Bose–Hubbard model on the strained honeycomb lattice at filling 1

Each site of the infinite strained honeycomb lattice (zigzag chains, joined by vertical bonds) holds any number of bosons, n = b†b. A site has 2 zigzag bonds and 1 vertical bond.
H = −Σ_zigzag K_ij − ½ Σ_vertical K_ij + Σ u_i, with K_ij = b_i†b_j + h.c. and u = 6n(n − 1).
Bound e, the lowest energy per site at mean density ⟨n⟩ = 1.

Bounds and percentage ranges are rounded outwards (lower ends down, upper ends up). Gaps and other percentages come from the printed numbers.

Anderson's bound writes H as a sum of overlapping cluster Hamiltonians h, each at least its lowest level. A chemical potential handles the density: replacing u by v = u − n shifts e by −1. Each h conserves N = Σ n, so small N can be diagonalized (levels at or near the minimum are rounded down, to certified floors). For the tail of large N, h is bounded by a sum of one-site floors, since ±K_ij ≤ n_i + n_j.
A zigzag bond has h = −K₁₂ + 0.4(v₁ + v₂). On |1, 1⟩, |2, 0⟩ (symmetrized) it is [−0.8, −2; −2, 4]. For N = 0…2 the lowest levels are 0, −1.4, −1.5241. For whole n the floor is 2.4n² − 3.8n ≥ 3n − 4.4 on each end, so h ≥ 3N − 8.8, which is at least 0.2 from N = 3 on.
A vertical bond has 1/2 times the h of a zigzag bond.
So e ≥ 1 − 1.5241 + 1/2 × (−0.7621) ≥ −0.906.

For the star of bonds around a site, let h be 0.73u − 3.74n at the centre, plus the mean of 0.26u − 1.09n − K over its 2 zigzag neighbours, plus 0.01u + 0.08n − 0.25K for its vertical neighbour. For N = 0…6 the lowest levels are 0, −3.905, −4.712, −5.2685, −5.263, −5.141, −4.91, and none is below −4.573 from there to N = 11. For whole n the floor is 4.38n² − 9.37n ≥ 0.6n − 5.59 on the centre, 0.78n² − 1.825n ≥ 0.6n − 1.73 on each of 2 tips and 0.06n² − 0.23n ≥ 0.6n − 2.87 on one tip, so h ≥ 0.6N − 11.92, which is at least −4.72 from N = 12 on. The stars add up to H with u replaced by u − 4.75n, so e ≥ 4.75 − 5.2685 ≥ −0.519.

Trial states bound e from above. The best Gutzwiller product of one-site states that was found has probabilities P(0), P(1), … ≈ 0.050, 0.900, 0.050, <0.001, … with |⟨b⟩| = 0.52. From its unrounded amplitudes, on-site energy 0.6088 and hopping −0.6737 give e ≤ −0.064. Products of clusters of 2 sites, holding 1/2 of the zigzag bonds, give −0.173. Those of 4 sites, holding 3/4 of the zigzag bonds, give −0.246. A pair gas starts from n = 1 everywhere, with energy 0. Exciting a bond to (|2, 0⟩ + |0, 2⟩)/√2 costs Δ = 12, with matrix element τ = 2 and 1 on zigzag and vertical bonds. Let ψ be the square root of a distribution that excites disjoint bonds with weight y² each, y = 0.15 and 0.075. As ψ ≥ 0 and no off-diagonal element of H is positive, other hops can be dropped, and a bond that is excited with probability w adds at most w(Δ − 2τ/y). The monomer–dimer recursion gives w ≥ 0.02087 and 0.005136. With 1 and 1/2 bonds per site that adds at most −0.343, so e ≤ −0.343.

In the table, a cluster's bonds first have equal weights within a class, each with its share of its ends. Then each u, n and bond gets its own weight. The chemical potential is optimized for every entry. Sectors up to the listed N are certified one by one, on symmetric states, which hold the lowest level by Perron–Frobenius. A double star is a bond and every bond that touches it. Gaps from the reweighted bounds to −0.343 are relative to T = 0.625, the size of the retained hopping energy in the pair gas.
clusters | sites | N ≤ | states in the largest sector | e ≥ (equal) | e ≥ (reweighted) | gap | seconds
bonds | 2, 2 | 24 | 13 | −0.906 | −0.906 | 90% | 0.1
stars | 4 | 12 | 252 | −0.566 | −0.513 | 27% | 0.6
double stars | 6, 6 | 17 | 13167 | −0.523 | −0.450 | 17% | 8
hexagons | 6 | 11 | 1120 | −0.542 | −0.532 | 30% | 0.4

Once averaged over the lattice's symmetries, a state has the same ⟨n⟩, ⟨u⟩ and ⟨K⟩ throughout each class, and reweighting exploits that. The optimum of the equally weighted double stars has these uncertified averages (leaving out a cluster whose bonds' best weights are nearly 0, where any missing share lies):
part | averages | its best share of the class's u or K
α: 2 sites of degree 3 | ⟨n⟩ = 1.00, ⟨u⟩ = 0.64 | 0.86
β: 2 sites of degree 1 | ⟨n⟩ = 1.00, ⟨u⟩ = 0.25 | 0.03
γ: 2 sites of degree 1 | ⟨n⟩ = 1.00, ⟨u⟩ = 0.41 | 0.10
1 zigzag bond α–α | ⟨K⟩ = 0.73 | 0.49
2 vertical bonds α–β | ⟨K⟩ = 0.72 | 0.99
2 zigzag bonds α–γ | ⟨K⟩ = 0.93 | 0.50
After reweighting, ⟨u⟩ = 0.55 on sites, ⟨K⟩ = 0.83 on zigzag bonds and ⟨K⟩ = 0.66 on vertical bonds. Leaving the weights of n, of u or of the bonds unoptimized gives −0.485, −0.514 or −0.487. With all weights free, also making equivalent sites agree on every P(n) up to n = 4 adds nothing visible. Thus −0.450 ≤ e ≤ −0.343, and the Gutzwiller bound is too high by 44% to 62% of T.

With the hopping scaled by s, using reweighted stars:
s | e ≥ | Gutzwiller e ≤ | its largest |⟨b⟩|
1/4 | −0.026 | 0.000 | 0
1/2 | −0.112 | 0.000 | 0
3/4 | −0.272 | 0.000 | 0
5/4 | −0.833 | −0.306 | 0.69
3/2 | −1.218 | −0.649 | 0.78
2 | −2.127 | −1.498 | 0.86
As e is concave in s, the true hopping energy at s = 1 is at least (−1.218 + 0.343)/0.5 = −1.75 and at most (−0.343 + 0.112)/0.5 = −0.462.